15 free fermions in a polyomino of 15 squares

· · A · ·
· B C D E
F G H I J
K L M N ·
O · · · ·

A to O are unit squares. Spinless fermions fill the lowest 15 levels λₙ of the continuum −∇² in their union, which has hard walls. Bound each level and the total energy. What would spin change?

Bounds are rounded outwards (lower ones down, upper ones up). Gaps and percentages come from the printed bounds.

With area 15, the Li–Yau bound on the sum is 2π×15²/15 ≥ 94.24. Cutting the region into rectangles, and freeing each side that isn't entirely wall, lowers every level. A rectangle's levels are π² times the sum of (half-waves/length)² along x and y:

piece | size | hard on | levels/π²
A | 1×1 | left, right, top | 1 + (1/2)² = 5/4; too high: 1 + (3/2)² = 13/4
BCDGHILMN | 3×3 | bottom | 0 + (1/6)² = 1/36; (1/3)² + (1/6)² = 5/36; 0 + (1/2)² = 1/4; (1/3)² + (1/2)² = 13/36; (2/3)² + (1/6)² = 17/36; 0 + (5/6)² = 25/36; (2/3)² + (1/2)² = 25/36; (1/3)² + (5/6)² = 29/36; 1 + (1/6)² = 37/36; (2/3)² + (5/6)² = 41/36; 1 + (1/2)² = 5/4; too high: 0 + (7/6)² = 49/36
EJ | 1×2 | right, bottom, top | (1/2)² + (1/2)² = 1/2; (1/2)² + 1 = 5/4; too high: (1/2)² + (3/2)² = 5/2
FK | 1×2 | left, top | (1/2)² + (1/4)² = 5/16; (1/2)² + (3/4)² = 13/16; too high: (1/2)² + (5/4)² = 29/16
O | 1×1 | left, right, bottom | 1 + (1/2)² = 5/4; too high: 1 + (3/2)² = 13/4

Hard partitions raise every level:

piece | size | levels/π²
A | 1×1 | 1 + 1 = 2; too high: 1 + 2² = 5
BCDGHILMN | 3×3 | (1/3)² + (1/3)² = 2/9; (1/3)² + (2/3)² = 5/9; (2/3)² + (1/3)² = 5/9; (2/3)² + (2/3)² = 8/9; (1/3)² + 1 = 10/9; 1 + (1/3)² = 10/9; (2/3)² + 1 = 13/9; 1 + (2/3)² = 13/9; (1/3)² + (4/3)² = 17/9; (4/3)² + (1/3)² = 17/9; 1 + 1 = 2; too high: (2/3)² + (4/3)² = 20/9
EJ | 1×2 | 1 + (1/2)² = 5/4; 1 + 1 = 2; too high: 1 + (3/2)² = 13/4
FKO | 1×3 | 1 + (1/3)² = 10/9; 1 + (2/3)² = 13/9; 1 + 1 = 2; too high: 1 + (4/3)² = 25/9

Crouzeix–Raviart levels μₙ on triangles of diameter at most h give 1/λₙ ≤ 1/μₙ + (0.1893h)² (Liu). This proves λ₁₉ ≥ 20.3, which lets the Lehmann–Goerisch method turn 18 piecewise polynomial Ritz functions into lower bounds. Level by level, there are four lower bounds and two upper ones:

n | ≥ cut | ≥ enclosing 5×5 box | ≥ Liu | ≥ Lehmann | ≤ Ritz | ≤ partitioned
1 | 0.27 | 0.78 | 1.70 | 1.71806 | 1.71807 | 2.20
2 | 1.37 | 1.97 | 3.37 | 3.40485 | 3.40487 | 5.49
3 | 2.46 | 1.97 | 4.90 | 4.94973 | 4.94976 | 5.49
4 | 3.08 | 3.15 | 5.17 | 5.20592 | 5.20594 | 8.78
5 | 3.56 | 3.94 | 7.37 | 7.44398 | 7.44401 | 10.97
6 | 4.66 | 3.94 | 8.27 | 8.37456 | 8.37460 | 10.97
7 | 4.93 | 5.13 | 9.40 | 9.52313 | 9.52319 | 10.97
8 | 6.85 | 5.13 | 10.35 | 10.49640 | 10.49646 | 12.34
9 | 6.85 | 6.71 | 11.13 | 11.26624 | 11.26629 | 14.26
10 | 7.95 | 6.71 | 11.94 | 12.09360 | 12.09367 | 14.26
11 | 8.01 | 7.10 | 13.59 | 13.78354 | 13.78364 | 14.26
12 | 10.14 | 7.89 | 13.79 | 13.98826 | 13.98836 | 18.65
13 | 11.24 | 7.89 | 14.75 | 14.98482 | 14.98498 | 18.65
14 | 12.33 | 9.86 | 15.90 | 16.15155 | 16.15190 | 19.74
15 | 12.33 | 9.86 | 16.94 | 17.22055 | 17.22088 | 19.74

Below, bracketing sums the cut and partitioned columns, and the finer Liu row and the last row sum theirs. The other rows are separate runs. Rows with a polynomial degree use Lehmann–Goerisch and Ritz, on meshes that are plain or graded towards the re-entrant corners. Liu's totals are compared with the last upper bound.

method | size | total ≥ | total ≤ | gap/upper | time
bracketing | 5 and 4 pieces | 96 | 187 | 49% | –
Liu, h = 0.50 | 340 edges | 126.6 | – | 16% | 40 ms
Liu, h = 0.13 | 5680 edges | 148.5 | – | 1.4% | 0.6 s
degree 2 | 101 functions | no bound, as Ritz value 18 is 23.44 | 158.5 | – | 6 ms
degree 3 | 241 functions | 148.2 | 151.4 | 2.1% | 20 ms
degree 3, graded | 751 functions | 149.89 | 150.88 | 0.66% | 50 ms
degree 5, graded | 3601 functions | 150.6051 | 150.6067 | 0.0011% | 0.3 s

With spin ½, the 15 particles can share orbitals.

up, down | lower | upper | share of the polarized energy
14, 1 | 135.10 | 135.11 | 90%
13, 2 | 122.35 | 122.36 | 81%
12, 3 | 112.32 | 112.33 | 75%
11, 4 | 103.53 | 103.54 | 69%
10, 5 | 97.199 | 97.200 | 65%
9, 6 | 93.479 | 93.481 | 62%
8, 7 | 91.736 | 91.738 | 61%